Sturmian bounds for H₅⁴⁺ as a piece of the face-centred cubic lattice

Nuclei 1–5, each of charge 1, are fixed at (0,0,0), (0,1,1), (1,0,1), (1,1,2) and (2,2,2), in units of 2/√2. An electron in ℝ³, at distances r₁, …, r₅ from them, has H = −½Δ − 1/r₁ − … − 1/r₅ in atomic units. We enclose its ground energy E.

Bounds are rounded outwards (lower ones down, upper ones up), and the ratios Mv/v up for E's lower bound and down for its upper one. Gaps and percentages of −E come from the printed bounds.

The point group Cs makes the sites within {2,3} equivalent. The table gives the distances Rᵢⱼ, the potential of the other charges Zⱼ, and ⟨H⟩ (rounded up) in each nucleus's own 1s orbital. Distances, overlaps and matrices are shown rounded, but used unrounded.
site | to 1 | to 2 | to 3 | to 4 | to 5 | Σ Zⱼ/Rᵢⱼ | 1s energy
1 | 0 | 2 | 2 | 3.46 | 4.90 | 1.49 | −1.93
2 | 2 | 0 | 2 | 2 | 3.46 | 1.79 | −2.20
4 | 3.46 | 2 | 2 | 0 | 2 | 1.79 | −2.20
5 | 4.90 | 3.46 | 3.46 | 2 | 0 | 1.28 | −1.75
Site 2 gives E ≤ −2.20, and merging all 5 units of charge gives E ≥ −12.5.

In the inner product of −½Δ + k²/2, k/rᵢ = Σₙ Pᵢₙ/n, where Pᵢₙ projects on the n² Sturmians of shell n about site i (hydrogen orbitals, all with exponent k). So H ≥ −k²/2 exactly when K = Σ ZᵢPᵢₙ/n is at most k (Birman–Schwinger). Past shell N, replacing 1/n by 1/(N+1) raises K and gives a lower bound on E, while replacing it by 0 gives an upper bound. As Σₙ Pᵢₙ = 1, either leaves a finite matrix.

For N = 1, K ≤ 2.5 + ½Σ ZᵢPᵢ₁, and that sum's nonzero eigenvalues are those of Mᵢⱼ = S(Rᵢⱼ)Zⱼ, with the overlap S(R) = (1+kR)e^(−kR). For a positive v, the top one lies between the least and greatest (Mv)ᵢ/vᵢ (Collatz–Wielandt). At k = 3.05, S(2) = 0.016 and the rest are under 0.0005. Here are M, with its columns summed over equivalent sites, and a v:
M | 1 | 2,3 | 4 | 5 | v | Mv/v
1 | 1 | 0.032 | <0.001 | <0.001 | 1 | 1.033
2 | 0.016 | 1.016 | 0.016 | <0.001 | 1 | 1.049
4 | <0.001 | 0.032 | 1 | 0.016 | 1 | 1.049
5 | <0.001 | 0.001 | 0.016 | 1 | 1 | 1.017
So K ≤ 2.5 + 1.049/2 ≤ 3.05, and E ≥ −4.65125.
For the upper bound, K ≥ Σ ZᵢPᵢ₁. At k = 1.5, S(2) = 0.199, S(3.46) = 0.034 and S(4.90) = 0.0054. Here are M, with its columns summed over equivalent sites, and a v:
M | 1 | 2,3 | 4 | 5 | v | Mv/v
1 | 1 | 0.398 | 0.034 | 0.005 | 3 | 1.580
2 | 0.199 | 1.199 | 0.199 | 0.034 | 4 | 1.564
4 | 0.034 | 0.398 | 1 | 0.199 | 4 | 1.523
5 | 0.005 | 0.069 | 0.199 | 1 | 2 | 1.543
So K reaches 1.523 ≥ 1.5, and E ≤ −1.125.

More shells, with k tuned, give these bounds in interval arithmetic. Only functions invariant under Cs are needed, as the ground state is positive.
N | functions | tail 5/(N+1) | lower | upper | gap/(−E) | time
1 | 4 | 5/2 | −4.57 | −1.17 | 134% | 20 ms
2 | 17 | 5/3 | −3.02 | −1.73 | 51% | 10 ms
3 | 44 | 5/4 | −2.67 | −2.15 | 21% | 20 ms
4 | 90 | 1 | −2.59 | −2.37 | 8.7% | 30 ms
6 | 259 | 5/7 | −2.548 | −2.507 | 1.6% | 60 ms
8 | 564 | 5/9 | −2.540 | −2.524 | 0.63% | 0.2 s
12 | 1742 | 5/13 | −2.5363 | −2.5312 | 0.20% | 2.9 s
From N = 8 to 12 the gap falls like N^−2.8. The upper bound passes site 2's −2.20 by N = 4. An uncertified Ritz calculation in 251 Gaussians gives −2.5344.

A cut only misprices the weight beyond it. Here, uncertified, are the N = 12 trial state's weights ⟨Pᵢₙ⟩ in percent, the Gaussians' ⟨1/rᵢ⟩ = −∂E/∂Zᵢ, and the same derivative of the N = 2 lower bound.
site | n=1 | 2 | 3 | 4 | 5 | 6 | n>6 | ⟨1/rᵢ⟩ | at N=2
1 | 7.4 | 18.5 | 31.9 | 25.7 | 9.2 | 2.9 | 4.4 | 0.517 | 0.910
2 | 28.2 | 34.4 | 26.1 | 7.7 | 1.1 | 0.8 | 1.7 | 0.801 | 1.14
4 | 22.4 | 28.8 | 28.4 | 14.5 | 2.8 | 1.0 | 2.1 | 0.720 | 1.01
5 | 1.2 | 5.0 | 16.3 | 28.5 | 26.1 | 13.1 | 9.8 | 0.350 | 0.704
So ⟨−½Δ⟩ ≈ −2.534 + 0.517 + 2×0.801 + 0.720 + 0.350 ≈ 0.66. Cutting only some sites from 8 shells to 2 drops the lower bound from −2.540 to −2.713 for {5} (6.8% of −E), −2.631 for {1} (3.6%), −2.597 for {2,3} (2.3%) and −2.583 for {4} (1.7%).

Multiplying every length by t, at N = 8, with the nuclear repulsion U ≥ 4.070/t:
t | E | gap/(−E) | E + U at least
0.25 | [−6.2470, −6.2415] | 0.088% | 10.0
0.5 | [−4.1295, −4.1212] | 0.20% | 4.01
0.75 | [−3.129, −3.117] | 0.38% | 2.29
1 | [−2.540, −2.524] | 0.63% | 1.53
1.25 | [−2.152, −2.131] | 0.99% | 1.10
1.5 | [−1.878, −1.849] | 1.6% | 0.835
2 | [−1.521, −1.470] | 3.5% | 0.514
E rises with t (Lieb–Simon), so each row's lower bound holds out to the next, starting from −12.5 at t = 0. That keeps E + U above hydrogen's −0.5 for all t ≤ 2.